Testing the pair occupations of five fermion modes

Let pᵢ = ⟨nᵢ⟩ and pᵢⱼ = ⟨nᵢnⱼ⟩, in percent. Does any state, with any mixture of particle numbers, have these values?
  (a) p₁ = 60, p₂ = 50, p₃ = 35, p₄ = 75, p₅ = 70, p₁₂ = 35, p₁₃ = 20, p₁₄ = 35, p₁₅ = 35, p₂₃ = 20, p₂₄ = 40, p₂₅ = 40, p₃₄ = 35, p₃₅ = 35, p₄₅ = 45
  (b) p₁ = 50, p₂ = 55, p₃ = 40, p₄ = 40, p₅ = 55, p₁₂ = 15, p₁₃ = 30, p₁₄ = 15, p₁₅ = 30, p₂₃ = 15, p₂₄ = 5, p₂₅ = 30, p₃₄ = 10, p₃₅ = 30, p₄₅ = 20
  (c) p₁ = 38, p₂ = 8, p₃ = 34, p₄ = 62, p₅ = 46, p₁₂ = 0, p₁₃ = 6, p₁₄ = 26, p₁₅ = 12, p₂₃ = 0, p₂₄ = 8, p₂₅ = 0, p₃₄ = 28, p₃₅ = 14, p₄₅ = 34
  (d) p₁ = 45, p₂ = 30, p₃ = 70, p₄ = 50, p₅ = 85, p₁₂ = 15, p₁₃ = 30, p₁₄ = 10, p₁₅ = 45, p₂₃ = 0, p₂₄ = 15, p₂₅ = 30, p₃₄ = 35, p₃₅ = 55, p₄₅ = 50

(a) A two-body density matrix must obey the N-representability conditions D, G and Q. Their diagonal parts say that a pair's four outcomes have nonnegative probabilities, pᵢⱼ, pᵢ − pᵢⱼ, pⱼ − pᵢⱼ and 100 − pᵢ − pⱼ + pᵢⱼ:
modes | both | first only | second only | neither
1 2 | 35 | 25 | 15 | 25
1 3 | 20 | 40 | 15 | 25
1 4 | 35 | 25 | 40 | 0
1 5 | 35 | 25 | 35 | 5
2 3 | 20 | 30 | 15 | 35
2 4 | 40 | 10 | 35 | 15
2 5 | 40 | 10 | 30 | 20
3 4 | 35 | 0 | 40 | 25
3 5 | 35 | 0 | 35 | 30
4 5 | 45 | 30 | 25 | 0
For three modes, the unknown ⟨nᵢnⱼnₖ⟩ cancels between opposite outcomes. All three agree with probability 100 − pᵢ − pⱼ − pₖ + pᵢⱼ + pᵢₖ + pⱼₖ (the T1 condition), and i alone differs with pᵢ − pᵢⱼ − pᵢₖ + pⱼₖ (T2):
modes | agree | each alone differs
1 2 3 | 30 | 25, 15, 30
1 2 4 | 25 | 30, 10, 35
1 2 5 | 30 | 30, 10, 30
1 3 4 | 20 | 40, 15, 25
1 3 5 | 25 | 40, 15, 20
1 4 5 | 10 | 35, 30, 25
2 3 4 | 35 | 25, 20, 20
2 3 5 | 40 | 25, 20, 15
2 4 5 | 30 | 15, 30, 25
3 4 5 | 35 | 10, 30, 25

All pass. But X = n₁ − n₂ − n₃ + 2n₄ + 2n₅ − 2 is a whole number, so X(X − 1)/2 ≥ 0. As n² = n, its mean in percent would be
  300 − 2p₁ + 3p₂ + 3p₃ − 3p₄ − 3p₅ − p₁₂ − p₁₃ + 2p₁₄ + 2p₁₅ + p₂₃ − 2p₂₄ − 2p₂₅ − 2p₃₄ − 2p₃₅ + 4p₄₅ = 300 − 120 + 150 + 105 − 225 − 210 − 35 − 20 + 70 + 70 + 20 − 80 − 80 − 70 − 70 + 180 = −15,
so no state has these values.

(b) For pairs:
modes | both | first only | second only | neither
1 2 | 15 | 35 | 40 | 10
1 3 | 30 | 20 | 10 | 40
1 4 | 15 | 35 | 25 | 25
1 5 | 30 | 20 | 25 | 25
2 3 | 15 | 40 | 25 | 20
2 4 | 5 | 50 | 35 | 10
2 5 | 30 | 25 | 25 | 20
3 4 | 10 | 30 | 30 | 30
3 5 | 30 | 10 | 25 | 35
4 5 | 20 | 20 | 35 | 25
For triples:
modes | agree | each alone differs
1 2 3 | 15 | 20, 55, 10
1 2 4 | −10 | 25, 50, 35
1 2 5 | 15 | 35, 40, 10
1 3 4 | 25 | 15, 15, 45
1 3 5 | 45 | 20, 10, 25
1 4 5 | 20 | 25, 35, 20
2 3 4 | −5 | 45, 20, 40
2 3 5 | 25 | 40, 25, 10
2 4 5 | 5 | 40, 45, 10
3 4 5 | 25 | 20, 40, 15

The negative entry for modes 1, 2 and 4 rules them out. In another form, X = n₁ + n₂ + n₄ − 1 is a whole number, so X(X − 1)/2 ≥ 0. Its mean in percent would be
  100 − p₁ − p₂ − p₄ + p₁₂ + p₁₄ + p₂₄ = 100 − 50 − 55 − 40 + 15 + 15 + 5 = −10,
so no state has these values.

(c) For pairs:
modes | both | first only | second only | neither
1 2 | 0 | 38 | 8 | 54
1 3 | 6 | 32 | 28 | 34
1 4 | 26 | 12 | 36 | 26
1 5 | 12 | 26 | 34 | 28
2 3 | 0 | 8 | 34 | 58
2 4 | 8 | 0 | 54 | 38
2 5 | 0 | 8 | 46 | 46
3 4 | 28 | 6 | 34 | 32
3 5 | 14 | 20 | 32 | 34
4 5 | 34 | 28 | 12 | 26
For triples:
modes | agree | each alone differs
1 2 3 | 26 | 32, 14, 28
1 2 4 | 26 | 20, 26, 28
1 2 5 | 20 | 26, 20, 34
1 3 4 | 26 | 34, 26, 14
1 3 5 | 14 | 34, 26, 26
1 4 5 | 26 | 34, 14, 26
2 3 4 | 32 | 28, 14, 26
2 3 5 | 26 | 22, 20, 32
2 4 5 | 26 | 34, 20, 20
3 4 5 | 34 | 26, 14, 26

All pass. But X = n₁ + 2n₂ + n₃ − n₄ + n₅ is a whole number, so X(X − 1)/2 ≥ 0. Its mean in percent would be
  p₂ + p₄ + 2p₁₂ + p₁₃ − p₁₄ + p₁₅ + 2p₂₃ − 2p₂₄ + 2p₂₅ − p₃₄ + p₃₅ − p₄₅ = 8 + 62 + 6 − 26 + 12 − 16 − 28 + 14 − 34 = −2,
so no state has these values.

(d) For pairs:
modes | both | first only | second only | neither
1 2 | 15 | 30 | 15 | 40
1 3 | 30 | 15 | 40 | 15
1 4 | 10 | 35 | 40 | 15
1 5 | 45 | 0 | 40 | 15
2 3 | 0 | 30 | 70 | 0
2 4 | 15 | 15 | 35 | 35
2 5 | 30 | 0 | 55 | 15
3 4 | 35 | 35 | 15 | 15
3 5 | 55 | 15 | 30 | 0
4 5 | 50 | 0 | 35 | 15
For triples:
modes | agree | each alone differs
1 2 3 | 0 | 0, 45, 55
1 2 4 | 15 | 35, 10, 40
1 2 5 | 30 | 15, 30, 25
1 3 4 | 10 | 40, 15, 35
1 3 5 | 30 | 25, 30, 15
1 4 5 | 25 | 40, 35, 0
2 3 4 | 0 | 50, 50, 0
2 3 5 | 0 | 55, 45, 0
2 4 5 | 30 | 35, 15, 20
3 4 5 | 35 | 30, 20, 15

All pass, and a mixture of occupations has these values: 15% 00100, 25% 00111, 15% 01011, 20% 10101, 10% 10111, 15% 11001.